Temple's inequality by Wick ordering in two dimensions

(a) A particle in two dimensions has H = −∇² + V with V = 2x²y² + 2y⁴ + x² − 2xy (ħ²/2m = 1). E₀ is its lowest energy. Enclose E₀ from the mean and variance of H in a Gaussian.
(b) As in (a), with V = 2x²y² + 2y⁴ + x² − 2xy + y².
(c) As in (a), with V = 2x²y² + 2y⁴ + x² − 2xy + 4y².

Bounds are rounded outwards (lower ones down, upper ones up), and energy variances are rounded up. Gaps and percentages come from the rounded numbers as printed.

(a) The ground state is unchanged by every reversal of coordinates that keeps V; let E₁ be the next such level. With V₀ = x² + y²,
  V − V₀ = 2(y² − 1/4)² + 2(xy − 1/2)² − 5/8
V₀'s first such excited state is the one that grows as x² times its Gaussian, at 1 + 1 + 2 + 2 = 6, so E₁ ≥ 6 − 5/8 = 43/8 = ρ. If E₁ ≥ ρ, then (H − E₀)(H − ρ) ≥ 0, so a state of mean energy η < ρ and variance σ² gives Temple's bounds η − σ²/(ρ − η) ≤ E₀ ≤ η.

If a Gaussian φ² gives x the variance α, the Wick powers :x²: = x² − α, :x³: = x³ − 3αx and :x⁴: = x⁴ − 6αx² + 3α² are orthogonal, with ⟨(:xⁿ:)²⟩ = n!αⁿ. Mixed powers are their products. In them, the constant term of Hφ/φ is η and the rest gives σ².

Take φ = e^(−x²/2 − y²), with variances (1/2, 1/4). Then
  Hφ/φ = 2x²y² + 2y⁴ − 2xy − 4y² + 3
    = 2:x²y²: + 2:y⁴: + (1/2):x²: − 2:xy: + 21/8
  σ² = 2²(1/16) + 2²(3/32) + (1/2)²(1/2) + 2²(1/8) ≤ 1.25
with 40% of that from :xy:. So η = 21/8 and E₀ ≥ 21/8 − 1.25/(43/8 − 21/8) = 191/88 > 2.17.

Take φ = e^(−3x²/4 − y²), with variances (1/3, 1/4). Then
  Hφ/φ = 2x²y² + 2y⁴ − 5x²/4 − 2xy − 4y² + 7/2
    = 2:x²y²: + 2:y⁴: − (3/4):x²: − 2:xy: − (1/3):y²: + 21/8
  σ² = 2²(1/36) + 2²(3/32) + (3/4)²(2/9) + 2²(1/12) + (1/3)²(1/8) ≤ 0.959
with 39% of that from :y⁴:. So η = 21/8 and E₀ ≥ 21/8 − 0.959/(43/8 − 21/8) = 25039/11000 > 2.27.

So 2.27 ≤ E₀ ≤ 2.63, a gap of 14% of the zero-point energy (2.58). Numerically (uncertified) E₀ ≈ 2.510. On the same scale the lower bounds 2.17 and 2.27 miss it by 13% and 9.3%, and the upper bounds 2.63 and 2.63 by 4.7% and 4.7%.

(b) With V₀ = x² + y²,
  V − V₀ = 2y⁴ + 2(xy − 1/2)² − 1/2
V₀'s first such excited state is the one that grows as x² times its Gaussian, at 1 + 1 + 2 + 2 = 6, so E₁ ≥ 6 − 1/2 = 11/2 = ρ.

Take φ = e^(−x²/2 − y²), with variances (1/2, 1/4). Then
  Hφ/φ = 2x²y² + 2y⁴ − 2xy − 3y² + 3
    = 2:x²y²: + 2:y⁴: + (1/2):x²: − 2:xy: + :y²: + 23/8
  σ² = 2²(1/16) + 2²(3/32) + (1/2)²(1/2) + 2²(1/8) + (1/8) ≤ 1.38
with 36% of that from :xy:. So η = 23/8 and E₀ ≥ 23/8 − 1.38/(11/2 − 23/8) = 3289/1400 > 2.34.

Take φ = e^(−3x²/4 − 9y²/8), with variances (1/3, 2/9). Then
  Hφ/φ = 2x²y² + 2y⁴ − 5x²/4 − 2xy − 65y²/16 + 15/4
    = 2:x²y²: + 2:y⁴: − (29/36):x²: − 2:xy: − (35/48):y²: + 23/8
  σ² = 2²(16/729) + 2²(128/2187) + (29/36)²(2/9) + 2²(2/27) + (35/48)²(8/81) ≤ 0.815
with 36% of that from :xy:. So η = 23/8 and E₀ ≥ 23/8 − 0.815/(11/2 − 23/8) = 10771/4200 > 2.56.

So 2.56 ≤ E₀ ≤ 2.88, a gap of 12% of the zero-point energy. Numerically (uncertified) E₀ ≈ 2.769. On the same scale the lower bounds 2.34 and 2.56 miss it by 15% and 7.5%, and the upper bounds 2.88 and 2.88 by 4.0% and 4.0%.

(c) With V₀ = x² + 4y²,
  V − V₀ = 2y⁴ + 2(xy − 1/2)² − 1/2
V₀'s first such excited state is the one that grows as x² times its Gaussian, at 1 + 2 + 2 + 2 = 7, so E₁ ≥ 7 − 1/2 = 13/2 = ρ.

Take φ = e^(−x²/2 − 3y²/2), with variances (1/2, 1/6). Then
  Hφ/φ = 2x²y² + 2y⁴ − 2xy − 5y² + 4
    = 2:x²y²: + 2:y⁴: + (1/3):x²: − 2:xy: − 2:y²: + 7/2
  σ² = 2²(1/36) + 2²(1/54) + (1/3)²(1/2) + 2²(1/12) + 2²(1/18) ≤ 0.797
with 42% of that from :xy:. So η = 7/2 and E₀ ≥ 7/2 − 0.797/(13/2 − 7/2) = 9703/3000 > 3.234.

Take φ = e^(−2x²/3 − 4y²/3), with variances (3/8, 3/16). Then
  Hφ/φ = 2x²y² + 2y⁴ − 7x²/9 − 2xy − 28y²/9 + 4
    = 2:x²y²: + 2:y⁴: − (29/72):x²: − 2:xy: − (1/9):y²: + 445/128
  σ² = 2²(81/4096) + 2²(243/8192) + (29/72)²(9/32) + 2²(9/128) + (1/9)²(9/128) ≤ 0.526
with 53% of that from :xy:. So η = 445/128 and E₀ ≥ 445/128 − 0.526/(13/2 − 445/128) > 3.302.

So 3.302 ≤ E₀ ≤ 3.477, a gap of 5.1% of the zero-point energy. Numerically (uncertified) E₀ ≈ 3.4183. On the same scale the lower bounds 3.234 and 3.302 miss it by 5.4% and 3.4%, and the upper bounds 3.500 and 3.477 by 2.4% and 1.7%.